P–H stretches of phosphine with 3 quanta

In phosphine (SMILES P), take 3 P–H bonds that share their P atom, and no other motion. With Δrᵢ a bond's extension and Morse parameters a = 1.61 Å⁻¹, let xᵢ = aᵢΔrᵢ ∈ ℝ, pᵢ = −i∂/∂xᵢ and yᵢ = 1 − exp(−xᵢ). Masses, angles and B3LYP/def2-TZVPP force constants, rounded, give in cm⁻¹

H = 44.8(p₁² + p₂² + p₃²) − 0.17(p₁p₂ + p₁p₃ + p₂p₃) + 32100(y₁² + y₂² + y₃²) + 20(y₁y₂ + y₁y₃ + y₂y₃).

With eigenvalues E₀ ≤ E₁ ≤ … counted by multiplicity, enclose the cluster E₁₀ to E₁₉, in which the bonds share 3 quanta. All claims are about this model, not about experiment.

Bounds, including derived ones and the highest Ritz value, are rounded outwards (lower ones down, upper ones up), and the fraction paid for each cross term is rounded up. Percentages come from the printed numbers.

Uncoupled, the Morse levels are 2398.399(v + ½) − 44.8(v + ½)². In products of those states the cluster's diagonal energies are 10221.7 for |300⟩, |030⟩, |003⟩; 10401.0 for |210⟩, |201⟩, |120⟩, |102⟩, |021⟩, |012⟩; 10490.6 for |111⟩. Moving one quantum gives elements such as ⟨300|H|210⟩ = −2.9, ⟨210|H|201⟩ = −1.8, ⟨210|H|120⟩ = −3.4 and ⟨210|H|111⟩ = −2.5; for harmonic bonds 1 and 2 with a single quantum it would be −0.085·26.77 + 10/26.77 = −1.9, where 26.77 is √(32100/44.8). The eigenvalues of this block are the usual local-mode estimate, and are not bounds.

To count levels, pay for each cross term out of its two squares (2|ab| ≤ a² + b²). That leaves 0.996 of the pᵢ² terms and 0.998 of the yᵢ² terms, so H is at least a sum of Morse oscillators with levels 2391.203(v + ½) − 44.6208(v + ½)². It gives E₁₀ ≥ 10191.4, which is 30.2 too low. But it has just 20 states with at most 3 quanta, and the lowest of the others, |004⟩, proves E₂₀ ≥ 12225.7.

That is 1735 above the highest Ritz value in those 20 products, 10490.98, so Temple's inequality, with that Ritz vector's variance, gives E₁₉ ≥ 10490.93. For the other levels it would divide by spacings inside the cluster. Lehmann's method needs only the outer gap: if (H − λ)(H − 12225.7) is negative on a j-dimensional space, then E_(20−j) > λ. The table gives the distance between Lehmann's and Ritz's bounds before rounding (but with their floating-point margins), for three levels and for the widest in the cluster, which is also given relative to the cluster's spread of 269.

quanta in the basis | functions | E₀ | E₁₀ | E₁₉ | widest | widest/spread | time
≤ 3 | 20 | 1.3×10⁻⁵ | 0.028 | 0.042 | 0.059 | 0.022% | 50 ms
≤ 5 | 56 | 3.5×10⁻⁷ | 0.0035 | 0.0046 | 0.0085 | 0.0032% | 90 ms
≤ 7 | 120 | 2.4×10⁻⁷ | 6.8×10⁻⁵ | 5.6×10⁻⁵ | 0.00011 | 4.1×10⁻⁵% | 300 ms
≤ 9 | 220 | 3.8×10⁻⁷ | 2.1×10⁻⁶ | 1.1×10⁻⁶ | 2.4×10⁻⁶ | 8.9×10⁻⁷% | 0.98 s

The best enclosures are 3564.01583 ≤ E₀ ≤ 3564.01584 and the following. The last column is the Ritz state's weight on products with all quanta in one bond, uncertified.

level | enclosure | block's eigenvalue | which is | weight
E₁₀ | [10221.5765, 10221.5766] | 10221.5886 | too high | 1.00
E₁₁, E₁₂ | [10221.6018, 10221.6019] | 10221.6141 | too high | 1.00
E₁₃ | [10395.4202, 10395.4203] | 10395.4383 | too high | 0.0006
E₁₄, E₁₅ | [10398.1218, 10398.1219] | 10398.1375 | too high | 0.0003
E₁₆, E₁₇ | [10403.8604, 10403.8605] | 10403.8706 | too high | 0.0002
E₁₈ | [10406.1931, 10406.1932] | 10406.20137 | too high | 0.00
E₁₉ | [10490.9559, 10490.9560] | 10490.9686 | too high | 1×10⁻⁶

The same calculation encloses the lower clusters. The lowest 3 levels of a cluster span [5.3898, 5.3900] with 1 quantum, [0.41507, 0.41509] with 2 and [0.02520, 0.02540] with 3. So for these P–H bonds the span provably shrinks from 1 to 3 quanta.

Gaps and ratios use the printed bounds unless stated. Intermediate decimals and uncertified values are each rounded from full precision.